Ground-state bootstrap of coupled anharmonic modes

On the whole of ℝ², with ħ = 1, H = ½(p_x² + p_y²) + V and
  V = x⁴ + 0.5y² + y⁴ + x³y − 0.5xy².
Bound the ground energy E₀ on both sides.

Bounds, including derived ones, are rounded outwards (lower ones down, upper ones up). Widths, growth factors and percentages come from the printed numbers, and keep two significant digits.

The partial derivatives of V are
  V_x = 4x³ + 3x²y − 0.5y²
  V_y = x³ + 4y³ − xy + y
Stationarity, ⟨[H, O]⟩ = 0, gives
  O = xp_x: ⟨p_x²⟩ = 4⟨x⁴⟩ + 3⟨x³y⟩ − 0.5⟨xy²⟩
  O = yp_y: ⟨p_y²⟩ = ⟨x³y⟩ + 4⟨y⁴⟩ − ⟨xy²⟩ + ⟨y²⟩
  O = p_x: 4⟨x³⟩ + 3⟨x²y⟩ − 0.5⟨y²⟩ = 0
  O = p_y: ⟨x³⟩ + 4⟨y³⟩ − ⟨xy⟩ + ⟨y⟩ = 0
So E₀ = ⟨ε⟩, with ε = 3x⁴ + 3x³y + 3y⁴ − 1.25xy² + y².

Every state has ⟨O†O⟩ ≥ 0, and the ground state also has ⟨O†[H, O]⟩ ≥ 0, as O cannot lower its energy. For O = ∂_x + W, with a polynomial W, these are ⟨P⟩ ≥ 0 and ⟨N⟩ ≥ 0, where
  P = xV_x + W² − W_x, N = ½V_xx − 2WV_x + 0.5|∇W|², and likewise in the other variables.

From below:
  O = ∂_x + 0.1 + 1.2x + 0.1y + 0.1x² − 0.4y²: P₁ = 4.01x⁴ + 3x³y − 0.08x²y² + 0.16y⁴ + 0.24x³ + 0.02x²y − 1.46xy² − 0.08y³ + 1.46x² + 0.24xy − 0.07y² + 0.04x + 0.02y − 1.19
  O = ∂_y + 0.2x + 1.5y: P₂ = x³y + 4y⁴ − xy² + 0.04x² + 0.6xy + 3.25y² − 1.5
  ε − 0.5P₁ − 0.5P₂ = 0.995x⁴ + x³y + 0.04x²y² + 0.92y⁴ − 0.12x³ − 0.01x²y − 0.02xy² + 0.04y³ − 0.75x² − 0.42xy − 0.59y² − 0.02x − 0.01y + 1.345
This equals 0.96 + vᵀGv, where the positive pivots of G's Gaussian elimination show that it is a sum of squares:
  v = (y², xy, x², y, x, 1), G = [0.92, 0, −0.16, 0.02, 0.036, −0.33; 0, 0.36, 0.5, −0.046, −0.001, −0.23; −0.16, 0.5, 0.995, −0.004, −0.06, −0.4; 0.02, −0.046, −0.004, 0.07, 0.02, −0.005; 0.036, −0.001, −0.06, 0.02, 0.05, −0.01; −0.33, −0.23, −0.4, −0.005, −0.01, 0.385], pivots ≈ 0.92, 0.36, 0.27, 0.049, 0.019, 0.0094
Hence E₀ ≥ 0.96.

From above:
  O = ∂_x + 2.7x − 0.1y: N₃ = −21.6x⁴ − 15.4x³y + 0.6x²y² + 2.7xy² − 0.1y³ + 6x² + 3xy + 3.65
  O = ∂_y − 0.1x + 2.8y: N₄ = 0.2x⁴ − 5.6x³y + 0.8xy³ − 22.4y⁴ − 0.2x²y + 5.6xy² + 0.2xy + 0.4y² − 0.5x + 4.425
  −ε − 0.2N₃ − 0.2N₄ = 1.28x⁴ + 1.2x³y − 0.12x²y² − 0.16xy³ + 1.48y⁴ + 0.04x²y − 0.41xy² + 0.02y³ − 1.2x² − 0.64xy − 1.08y² + 0.1x − 1.615
This equals −2.3 + vᵀGv:
  v = (y², xy, x², y, x, 1), G = [1.48, −0.08, −0.24, 0.01, −0.15, −0.57; −0.08, 0.36, 0.6, −0.055, 0.023, −0.31; −0.24, 0.6, 1.28, −0.003, 0, −0.63; 0.01, −0.055, −0.003, 0.06, −0.01, 0; −0.15, 0.023, 0, −0.01, 0.06, 0.05; −0.57, −0.31, −0.63, 0, 0.05, 0.685], pivots ≈ 1.5, 0.36, 0.27, 0.023, 0.032, 0.027
Hence E₀ ≤ 2.3.

Give weight 1 to x and y and weight 2 to each momentum. Both conditions, for all O up to a total weight, and stationarity, for products of two such O, form a semidefinite program in the moments. Its least and greatest ⟨H⟩ bound E₀, and its duals are checked exactly. The width between the bounds is relative to the zero-point energy, E₀ − min V ≈ 1.45.

constraints | free moments | lower | upper | width | seconds
⟨V⟩ with position moments only | 14 | −0.0001 | none | — | 0.02
weight 2, without ⟨O†[H, O]⟩ ≥ 0 | 11 | 1.07 | none | — | 0.03
weight 2 (8 operators) | 17 | 1.07 | 2.13 | 0.73 | 0.04
weight 3 (16 operators) | 35 | 1.4470 | 1.495 | 0.033 | 0.1
weight 4 (30 operators) | 52 | 1.451029 | 1.45179 | 5.2×10⁻⁴ | 0.5
weight 5 (50 operators) | 85 | 1.45105251 | 1.4510538 | 8.9×10⁻⁷ | 3
weight 6 (80 operators) | 115 | 1.45105258 | 1.45105260 | 1.4×10⁻⁸ | 10

Trial states give E₀ ≤ 1.469 (Hartree product) and E₀ ≤ 1.45105259 (44 oscillator states a variable). The bootstrap's upper bound passes the first at weight 4.

With constraints left out at weight 4, each bound's distance from the opposite end of the best interval, [1.45105258, 1.45105259], grows by the factor in brackets:

restriction | lower | upper
⟨O†O⟩ only without momenta | 1.20 (×11000) | 1.56 (×150)
⟨O†[H, O]⟩ ≥ 0 only to weight 3, stationarity kept | 1.4471 (×170) | 1.495 (×60)
⟨O†O⟩ only to weight 3 | 1.4476 (×150) | 1.466 (×20)
no O of weight 4 acts on x | 1.4485 (×110) | 1.480 (×39)
no O of weight 4 acts on y | 1.4495 (×66) | 1.470 (×26)

The same constraints bound other means. The further columns are uncertified.

mean of | certified at weight 4 | a loose optimum at weight 2, without ⟨O†[H, O]⟩ ≥ 0 | Hartree product state
x | [0.05115, 0.05196] | 0.041 | 0.045
y | [−0.01848, −0.01813] | −0.019 | −0.0092
x² | [0.30123, 0.30224] | 0.43 | 0.29
y² | [0.26449, 0.26499] | 0.35 | 0.26
xy | [−0.03626, −0.03596] | −0.048 | −0.00042
x⁴ | [0.24766, 0.24801] | 0.22 | 0.22
p_x² | [0.87166, 0.87238] | 0.60 | 0.89

The covariance of x and y is in [−0.03534, −0.03499], so they are anticorrelated. The variance of y is at least 0.264, so the dipole sum rule makes its polarizability at least 4 × 0.264² ≥ 0.278. A Gaussian with variances 0.27 and 0.25, centred at (0.04, −0.01), gives E₀ ≤ 1.4917, above the best upper bound by 2.8% of the zero-point energy.